Six quantum particles joined as a network of 15 bonds: bounds from springs

Six distinguishable particles of mass 1, except that number 6 has mass 2, move in the two-dimensional continuum at zero total momentum. They are bonded along 12, 13, 14, 15, 16, 23, 24, 25, 26, 34, 35, 36, 45, 46, 56, and H = Σpᵢ²/2mᵢ + Σ_bonds v(r), with ħ = 1. Bound the ground-state energy E for v = −1/√r and v = r⁴.

Bounds are rounded outwards (lower ones down, upper ones up), and the constants in their formulas in the safe direction. Percentages come from the printed numbers.

If the kinetic energy is at least Σap², with each p conjugate to its bond, then E is at least the sum of the lowest levels e(a) of ap² + v. The naive split divides each particle's 1/2m equally among its bonds. Any springs kr²/2 on the bonds give a split that wastes nothing: if their ground state has ⟨r²⟩ = D on a bond, then a = kD²/2 and p = Σₗ⟨rₗ·r⟩pₗ/⟨r²⟩ (optimized Hall–Post). In the tables D, a and e are rounded down in turn, and sums count each bond of a row. For k = 1 the normal modes' z = ω² solve (2z − 7)(z − 6)⁴ = 0, and are 3.50, 6, 6, 6, 6, so Σω = ΣD ≈ 11.67.
bonds | naive a | D | a
12, 13, 14, 15, 23, 24, 25, 34, 35, 45 | 1/10 + 1/10 = 1/5 | 0.81649 | 0.33332
16, 26, 36, 46, 56 | 1/10 + 1/20 = 3/20 | 0.70076 | 0.24553

For v = −1/√r, scaling gives e(a) ≥ −0.645655/a^(1/3). The best springs obey k ∝ 1/D^(5/4), solved by iteration (0.05 s) and rounded.
bond | naive e | e at k = 1 | tuned k | D | a | e
12 (×10) | −1.105 | −0.9313 | 0.77 | 0.9081 | 0.3174 | −0.9466
16 (×5) | −1.216 | −1.0311 | 1 | 0.7374 | 0.2718 | −0.9968
Summing over bonds gives E ≥ −17.130 (naive), −14.4685 (k = 1) and −14.4500 (tuned k). Parabolas α + 0.436 kr²/2 that touch v lie above it, so envelope theory gives Σα + Σω ≤ −17.623 + 10.680 × √0.436, and E ≤ −10.570. A Gaussian with variances sD has ⟨H⟩ ≤ 2.6700/s − 16.115/s^(1/4), so E ≤ −13.862 at s = 0.578. Write it as exp(−ρ²/4s). Any function of this hyperradius ρ sees at most −1.0680∇² − 27.730/√ρ in 10 dimensions, the operator that reproduces those terms, so E ≤ −13.997. A sum of 50 Gaussians reaches −14.113 (11 s).
Thus −14.4500 ≤ E ≤ −14.113. Relative to the best upper bound, the three splits fall short by 21%, 2.5% and 2.4%, and the envelope misses by 25%. Tuning the springs closes 5% of the gap left at k = 1.

For v = r⁴, scaling gives e(a) ≥ 2.34482 a^(2/3). The best springs obey k ∝ D, solved by iteration (0.05 s) and rounded.
bond | naive e | e at k = 1 | tuned k | D | a | e
12 (×10) | 0.801 | 1.12724 | 1 | 0.82478 | 0.34013 | 1.14254
16 (×5) | 0.661 | 0.91941 | 0.88 | 0.72877 | 0.23368 | 0.88959
Summing over bonds gives E ≥ 11.315 (naive), 15.86945 (k = 1) and 15.87335 (tuned k). Parabolas α + 2.22 kr²/2 that touch v lie below it, so envelope theory gives Σα + Σω ≥ −4.273 + 11.454 × √2.22, and E ≥ 12.793. A Gaussian with variances sD has ⟨H⟩ ≤ 2.8637/s + 75.667 s², so E ≤ 16.120 at s = 0.266. Functions of its hyperradius see at most −1.1455∇² + 0.63056 ρ⁴ in 10 dimensions, so E ≤ 16.033. A sum of 50 Gaussians reaches 15.989 (18 s).
Thus 15.87335 ≤ E ≤ 15.989. Relative to the best upper bound, the three splits fall short by 29%, 0.75% and 0.72%, and the envelope misses by 20%. Tuning the springs closes 3% of the gap left at k = 1.